Hydrogen in a hemisphere with a Robin wall: local-energy bounds

In atomic units, H = −½∇² − 1/r acts in the 3D continuum region r < 1.5, z > 0, with ∂ψ/∂r = 0.25ψ at r = 1.5 and ψ = 0 on the flat part of the boundary. Bound E, the lowest level with the angular factor cos θ, from both sides. Levels are counted within that sector.

Bounds are rounded outwards (lower ones down, upper ones up). Gaps come from the printed numbers.

The angular factor is an eigenfunction of the angular Laplacian with eigenvalue −2. Put r = 1.5x and write the radial function as r f(x). On 0 < x < 1,
  Hf = [−2x f″ − 8f′ − 6f]/(9x).
The boundary condition is f′(1) = −(5/8)f(1). If f > 0 inside, E lies between the extremes of the local energy e = Hf/f (Barta). For e to stay finite, f needs f′(0) = −(3/4)f(0) (the cusp).

For f = a₀ + a₁x + a₂x² that means 3a₀ + 4a₁ = 0 and 5a₀ + 13a₁ + 21a₂ = 0, so f = 84 − 63x + 19x². Then e = (−2 − 114x)/(756 − 567x + 171x²), which is least at x = 1 and greatest at x = 0, so −29/90 ≤ E ≤ −1/378.

Degree 3 allows:
  f = 16 − 12x + 5x² − x³,
  f′ = −12 + 10x − 3x²,
  f″ = 10 − 6x,
  9x·Hf = −28x + 6x² + 6x³,
  e = (−28 + 6x + 6x²)/(144 − 108x + 45x² − 9x³).
Expand both polynomials in x^j(1 − x)^(3 − j):
j | numerator | denominator | ratio
0 | −28 | 144 | −0.1944
1 | −78 | 324 | −0.2407
2 | −66 | 261 | −0.2529
3 | −16 | 72 | −0.2222
The denominators are positive, so f has no other zero and e is a weighted mean of the ratios. Rows 2 and 0 prove −0.2529 ≤ E ≤ −0.1944. Subdivision sharpens that to −0.2389 ≤ E ≤ −0.1944, with e least near x = 0.68.

Degree 7 does better:
  f = 30204 − 22653x + 9959x² − 2978x³ + 692x⁴ − 130x⁵ + 20x⁶ − 2x⁷,
  f′ = −22653 + 19918x − 8934x² + 2768x³ − 650x⁴ + 120x⁵ − 14x⁶,
  f″ = 19918 − 17868x + 8304x² − 2600x³ + 600x⁴ − 84x⁵,
  9x·Hf = −63262x + 47454x² − 20884x³ + 6248x⁴ − 1380x⁵ + 160x⁶ + 12x⁷,
  e = (−63262 + 47454x − 20884x² + 6248x³ − 1380x⁴ + 160x⁵ + 12x⁶)/(271836 − 203877x + 89631x² − 26802x³ + 6228x⁴ − 1170x⁵ + 180x⁶ − 18x⁷).
Expand both polynomials in x^j(1 − x)^(7 − j):
j | numerator | denominator | ratio
0 | −63262 | 271836 | −0.23272120
1 | −395380 | 1698975 | −0.23271679
2 | −1064662 | 4574925 | −0.23271682
3 | −1600532 | 6877458 | −0.23272145
4 | −1450318 | 6232050 | −0.23271925
5 | −792024 | 3403413 | −0.23271463
6 | −241346 | 1037061 | −0.23272112
7 | −31652 | 136008 | −0.23272160
Rows 7 and 5, rounded outwards, prove −0.23272161 ≤ E ≤ −0.23271463. Subdivision sharpens that to −0.23272161 ≤ E ≤ −0.23271830, with e least at x = 1.

The next level in the sector is Δ ≈ 6.46 higher. Polynomials fitted to flatten e about a numerical solution's energy, checked exactly, give:
degree | lower | upper | gap/Δ | seconds
4 | −0.2342 | −0.2314 | 4.3e-4 | 0.005
6 | −0.2327225 | −0.2327171 | 8.4e-7 | 0.01
With the printed f, the best bounds are −0.23272161 ≤ E ≤ −0.23271830.

At E ≈ −0.2327 the eigenfunction's series begins 1 − 0.75x + 0.330x² − 0.0986x³ + 0.0229x⁴ − 0.00430x⁵, and f/30204 begins 1 − 0.75x + 0.330x² − 0.0986x³ + 0.0229x⁴ − 0.00430x⁵. The printed f of degree 7 has ⟨r⟩ ≈ 1.206, against 1.206 for the eigenfunction (both uncertified). Its bounds are 5.1e-7 Δ apart, while its mean energy agrees with E to 1e-8 Δ.

Local-energy bounds on the same level with ∂ψ/∂r = −σψ at r = 1.5:
σ | lower | upper
0 | 0.0778 | 0.0779
0.7 | 0.7693 | 0.7694
7 | 2.5600 | 2.5601
∞ (ψ = 0) | 3.2310 | 3.2311